Envelope bounds from Coulomb and oscillator tangents

(a) A particle in three dimensions has H = −∇² + V with V = 4 ln(r + 1) − 1/√r (ħ²/2m = 1). E(n, ℓ) is the level with n radial nodes and angular momentum ℓ. Enclose E(0, 1), E(1, 0) and E(1, 5).
(b) As in (a), with V = 4 ln(r + 2) − 1/√r.
(c) As in (a), with V = 4 ln(r + 4) − 1/√r.

Bounds are rounded outwards (lower ones down, upper ones up). Percentage gaps come from the rounded numbers as printed.

(a) Here V′ = 1/(2r^(3/2)) + 4/(r + 1), and
  (r²V′)′ = 4r(r + 2)/(r + 1)² + 1/(4√r) ≥ 0
  (V′/r)′ = −4(2r + 1)/(r²(r + 1)²) − 5/(4r^(7/2)) ≤ 0
So V is convex in −1/r and concave in r². It lies above each tangent A − Z/r, with levels A − Z²/(2n + 2ℓ + 2)², and below each tangent B + ω²r², with levels B + ω(4n + 2ℓ + 3).

E(0, 1). The best Coulomb contact solves r³V′ = 8, near r = 1.66. At r = 16/9, Z = r²V′ = 1174/225 and A = V + rV′ = 437/200 + 4 ln(25/9), so E ≥ 437/200 + 4 ln(25/9) − (587/450)² > 4.57. For the oscillator r³V′ = 25/2 near 2.03. At r = 9/4, ω² = V′/(2r) = 968/3159 and B = V − rV′/2 = 4 ln(13/4) − 173/78, so E ≤ 4 ln(13/4) − 173/78 + 5√(968/3159) < 5.27.

E(1, 0). The best Coulomb contact solves r³V′ = 8, near r = 1.66. At r = 16/9, Z = r²V′ = 1174/225 and A = V + rV′ = 437/200 + 4 ln(25/9), so E ≥ 437/200 + 4 ln(25/9) − (587/450)² > 4.57. For the oscillator r³V′ = 49/2 near 2.75. At r = 25/9, ω² = V′/(2r) = 44631/212500 and B = V − rV′/2 = 4 ln(34/9) − 151/68, so E ≤ 4 ln(34/9) − 151/68 + 7√(44631/212500) < 6.31.

E(1, 5). The best Coulomb contact solves r³V′ = 98, near r = 5.23. At r = 49/9, Z = r²V′ = 10213/522 and A = V + rV′ = 1285/406 + 4 ln(58/9), so E ≥ 1285/406 + 4 ln(58/9) − (1459/1044)² > 8.66. For the oscillator r³V′ = 289/2 near 6.29. At r = 25/4, ω² = V′/(2r) = 4232/90625 and B = V − rV′/2 = 4 ln(29/4) − 129/58, so E ≤ 4 ln(29/4) − 129/58 + 17√(4232/90625) < 9.38.

The bounds, and their gap as a share of the state's kinetic energy, are
level | lower | upper | numerical (uncertified) | kinetic energy (uncertified) | gap
E(0, 1) | 4.57 | 5.27 | 4.942 | 1.47 | 48%
E(1, 0) | 4.57 | 6.31 | 5.653 | 1.54 | 113%
E(1, 5) | 8.66 | 9.38 | 9.020 | 1.80 | 40%

(b) Here V′ = 1/(2r^(3/2)) + 4/(r + 2), and
  (r²V′)′ = 4r(r + 4)/(r + 2)² + 1/(4√r) ≥ 0
  (V′/r)′ = −8(r + 1)/(r²(r + 2)²) − 5/(4r^(7/2)) ≤ 0
So V is convex in −1/r and concave in r².

E(0, 1). The best Coulomb contact solves r³V′ = 8, near r = 1.87. At r = 16/9, Z = r²V′ = 614/153 and A = V + rV′ = 205/136 + 4 ln(34/9), so E ≥ 205/136 + 4 ln(34/9) − (307/306)² > 5.81. For the oscillator r³V′ = 25/2 near 2.26. At r = 9/4, ω² = V′/(2r) = 1000/4131 and B = V − rV′/2 = 4 ln(17/4) − 193/102, so E ≤ 4 ln(17/4) − 193/102 + 5√(1000/4131) < 6.36.

E(1, 0). The best Coulomb contact solves r³V′ = 8, near r = 1.87. At r = 16/9, Z = r²V′ = 614/153 and A = V + rV′ = 205/136 + 4 ln(34/9), so E ≥ 205/136 + 4 ln(34/9) − (307/306)² > 5.81. For the oscillator r³V′ = 49/2 near 3.02. At r = 25/9, ω² = V′/(2r) = 91449/537500 and B = V − rV′/2 = 4 ln(43/9) − 329/172, so E ≤ 4 ln(43/9) − 329/172 + 7√(91449/537500) < 7.24.

E(1, 5). The best Coulomb contact solves r³V′ = 98, near r = 5.57. At r = 49/9, Z = r²V′ = 20615/1206 and A = V + rV′ = 2543/938 + 4 ln(67/9), so E ≥ 2543/938 + 4 ln(67/9) − (2945/2412)² > 9.25. For the oscillator r³V′ = 289/2 near 6.65. At r = 25/4, ω² = V′/(2r) = 4264/103125 and B = V − rV′/2 = 4 ln(33/4) − 133/66, so E ≤ 4 ln(33/4) − 133/66 + 17√(4264/103125) < 9.89.

The bounds, and their gap as a share of the state's kinetic energy, are
level | lower | upper | numerical (uncertified) | kinetic energy (uncertified) | gap
E(0, 1) | 5.81 | 6.36 | 6.124 | 1.19 | 46%
E(1, 0) | 5.81 | 7.24 | 6.722 | 1.27 | 113%
E(1, 5) | 9.25 | 9.89 | 9.581 | 1.59 | 40%

(c) Here V′ = 1/(2r^(3/2)) + 4/(r + 4), and
  (r²V′)′ = 4r(r + 8)/(r + 4)² + 1/(4√r) ≥ 0
  (V′/r)′ = −8(r + 2)/(r²(r + 4)²) − 5/(4r^(7/2)) ≤ 0
So V is convex in −1/r and concave in r².

E(0, 1). The best Coulomb contact solves r³V′ = 8, near r = 2.15. At r = 9/4, Z = r²V′ = 399/100 and A = V + rV′ = 83/75 + 4 ln(25/4), so E ≥ 83/75 + 4 ln(25/4) − (399/400)² > 7.44. For the oscillator r³V′ = 25/2 near 2.58. At r = 25/9, ω² = V′/(2r) = 95823/762500 and B = V − rV′/2 = 4 ln(61/9) − 383/244, so E ≤ 4 ln(61/9) − 383/244 + 5√(95823/762500) < 7.86.

E(1, 0). The best Coulomb contact solves r³V′ = 8, near r = 2.15. At r = 9/4, Z = r²V′ = 399/100 and A = V + rV′ = 83/75 + 4 ln(25/4), so E ≥ 83/75 + 4 ln(25/4) − (399/400)² > 7.44. For the oscillator r³V′ = 49/2 near 3.41. At r = 49/16, ω² = V′/(2r) = 204544/1899191 and B = V − rV′/2 = 4 ln(113/16) − 1251/791, so E ≤ 4 ln(113/16) − 1251/791 + 7√(204544/1899191) < 8.54.

E(1, 5). The best Coulomb contact solves r³V′ = 98, near r = 6.12. At r = 25/4, Z = r²V′ = 2705/164 and A = V + rV′ = 459/205 + 4 ln(41/4), so E ≥ 459/205 + 4 ln(41/4) − (2705/2296)² > 10.16. For the oscillator r³V′ = 289/2 near 7.23. At r = 64/9, ω² = V′/(2r) = 89019/3276800 and B = V − rV′/2 = 4 ln(100/9) − 1399/800, so E ≤ 4 ln(100/9) − 1399/800 + 17√(89019/3276800) < 10.69.

The bounds, and their gap as a share of the state's kinetic energy, are
level | lower | upper | numerical (uncertified) | kinetic energy (uncertified) | gap
E(0, 1) | 7.44 | 7.86 | 7.685 | 0.911 | 46%
E(1, 0) | 7.44 | 8.54 | 8.154 | 0.998 | 110%
E(1, 5) | 10.16 | 10.69 | 10.455 | 1.34 | 40%